A particle in a floor plan of 13 rectangles

· · · A B
C D · E ·
F G H I ·
J K L M ·

The columns are 2, 1, 2, 2 and 1 wide, and the rows, from the top, 1, 2, 1 and 2 high. Bound the lowest eigenvalue λ of the continuum −∇² in the lettered region, with ψ = 0 on its walls. Then bound the probabilities of some well-occupied rectangles.

Bounds, including those on probabilities, are rounded outwards (lower ones down, upper ones up). Gaps and the probabilities' ranges come from the printed bounds.

Enlarging the region lowers λ, so the enclosing 8×6 box gives λ ≥ π²(1/64 + 1/36) ≥ 0.4283. Rounding it into a disc of the same area 34 also lowers it (Faber–Krahn), so λ ≥ 2.4048²π/34 ≥ 0.5343. Along a wall-to-wall chord of length ℓ, the kinetic energy is at least π²/ℓ² per unit probability. Summed over the axis-parallel chords through a point, 1/ℓ² is 1/49 + 1/36 = 85/1764 in I and M; 1/49 + 1/25 = 74/1225 in F, G, J and K; 1/49 + 1/9 = 58/441 in H and L; 1/36 + 1/9 = 5/36 in A; 1/25 + 1/9 = 34/225 in C and D; 1/36 + 1/4 = 5/18 in E; and no less in B. So λ ≥ 85π²/1764 ≥ 0.4755.

The inscribed 7×3 rectangle FGHIJKLM gives λ ≤ 58π²/441 ≤ 1.299. A better trial state mixes the normalized ground states of three rectangles, each extended by zero: u₁ on FGHIJKLM (7×3, level 1.299), u₂ on CDFGJK (3×5, level 1.492) and u₃ on AEIM (2×6, level 2.742). Where they overlap, (∫uᵢuⱼ, ∫∇uᵢ·∇uⱼ) is (0.364, 0.218) for u₁u₂; (0.173, 0.0827) for u₁u₃. These are rounded to the safe side, and ψ = 10u₁ + 6u₂ + u₃ has ∫ψ² ≥ 184.14 and ∫|∇ψ|² ≤ 214.168, so λ ≤ 1.164.

Hersch's method gives each shared edge its own number p, and adds p∫ψ² over that edge to the energy on one side and −p∫ψ² on the other, which changes nothing in total. Each rectangle then separates into intervals with these Robin coefficients at their ends (∞ at walls), and λ is at least the lowest rectangle's level. The table gives each interval's two coefficients and its ground state, with rounded constants and coordinates measured within the rectangle, and adds up the exact levels, each rounded down.

rectangle | x ends: ground state | y ends: ground state | level ≥
A | (∞, 2.98): sin(1.36x) | (−1.25, ∞): sinh(0.888(1−y)) | 1.841 − 0.789 = 1.052
B | (−2.98, ∞): sinh(2.96(1−x)) | (∞, ∞): sin(πy) | −8.787 + 9.869 = 1.082
C | (∞, 0.29): sin(0.936x) | (−0.39, ∞): sin(0.397(2−y)) | 0.875 + 0.157 = 1.032
D | (−0.29, ∞): sin(1.36(1−x)) | (−0.95, ∞): sinh(0.899(2−y)) | 1.851 − 0.809 = 1.042
E | (∞, ∞): sin(πx/2) | (−1.2, 1.25): sinh(1.20(2−y) + 1.9) | 2.467 − 1.440 = 1.027
F | (∞, 0.02): sin(0.798x) | (0.05, 0.39): cos(0.632y − 0.079) | 0.636 + 0.399 = 1.035
G | (−0.02, 0.62): cos(0.698x + 0.029) | (−0.13, 0.95): cos(0.737y + 0.17) | 0.486 + 0.542 = 1.028
H | (−0.62, −0.07): cosh(0.714(2−x) − 0.098) | (−0.42, ∞): sin(1.25(1−y)) | −0.510 + 1.551 = 1.041
I | (0.07, ∞): sin(0.828(2−x)) | (−0.34, 1.2): sin(0.591(1−y) + 0.46) | 0.684 + 0.349 = 1.033
J | (∞, −0.14): sin(0.685x) | (∞, −0.05): sin(0.752y) | 0.468 + 0.565 = 1.033
K | (0.14, 0.16): cos(0.541x − 0.25) | (∞, 0.13): sin(0.860y) | 0.292 + 0.740 = 1.032
L | (−0.16, 0.42): sin(0.231(2−x) + 0.50) | (∞, 0.42): sin(0.987y) | 0.053 + 0.973 = 1.026
M | (−0.42, ∞): sin(0.341(2−x)) | (∞, 0.34): sin(0.956y) | 0.116 + 0.914 = 1.030

Hence λ ≥ 1.026, set by L. Subdividing tightens this. Each row below uses the optimal p on its grid for the lower bound, and Rayleigh–Ritz with piecewise biquadratic functions for the upper one. Graded parts grow as 1:3:5:… from both ends.

parts per side | numbers p | functions | lower | upper | gap/upper | time
1 | 16 | 33 | 1.032 | 1.088 | 5.1% | 7 ms
2 equal | 84 | 169 | 1.051 | 1.077 | 2.4% | 20 ms
4 equal | 376 | 753 | 1.063 | 1.075 | 1.1% | 40 ms
8 equal | 1584 | 3169 | 1.0690 | 1.0739 | 0.46% | 0.1 s
8 graded | 1584 | 3169 | 1.0709 | 1.0735 | 0.24% | 0.1 s
16 graded | 6496 | 12993 | 1.07266 | 1.07337 | 0.066% | 0.7 s

The certificate's 1.026 closes 91% of the gap between Faber–Krahn's 0.5343 and the upper bound 1.07337.

Add a potential ±v where the ground state has probability P. As a trial state it gives λ(±v) ≤ λ ± vP, so with λ ≤ 1.07337, Hersch's lower bounds on λ(+v) and λ(−v) confine P.

place | v | λ(+v) ≥ | λ(−v) ≥ | proved range of P | best trial state
L | 0.1 | 1.09202 | 1.04980 | 18.6% to 23.6% | 21.1%
K | 0.2 | 1.10575 | 1.03545 | 16.1% to 19.0% | 17.6%
J | 0.1 | 1.08729 | 1.05580 | 13.9% to 17.6% | 15.8%
F | 0.2 | 1.09789 | 1.04243 | 12.2% to 15.5% | 13.8%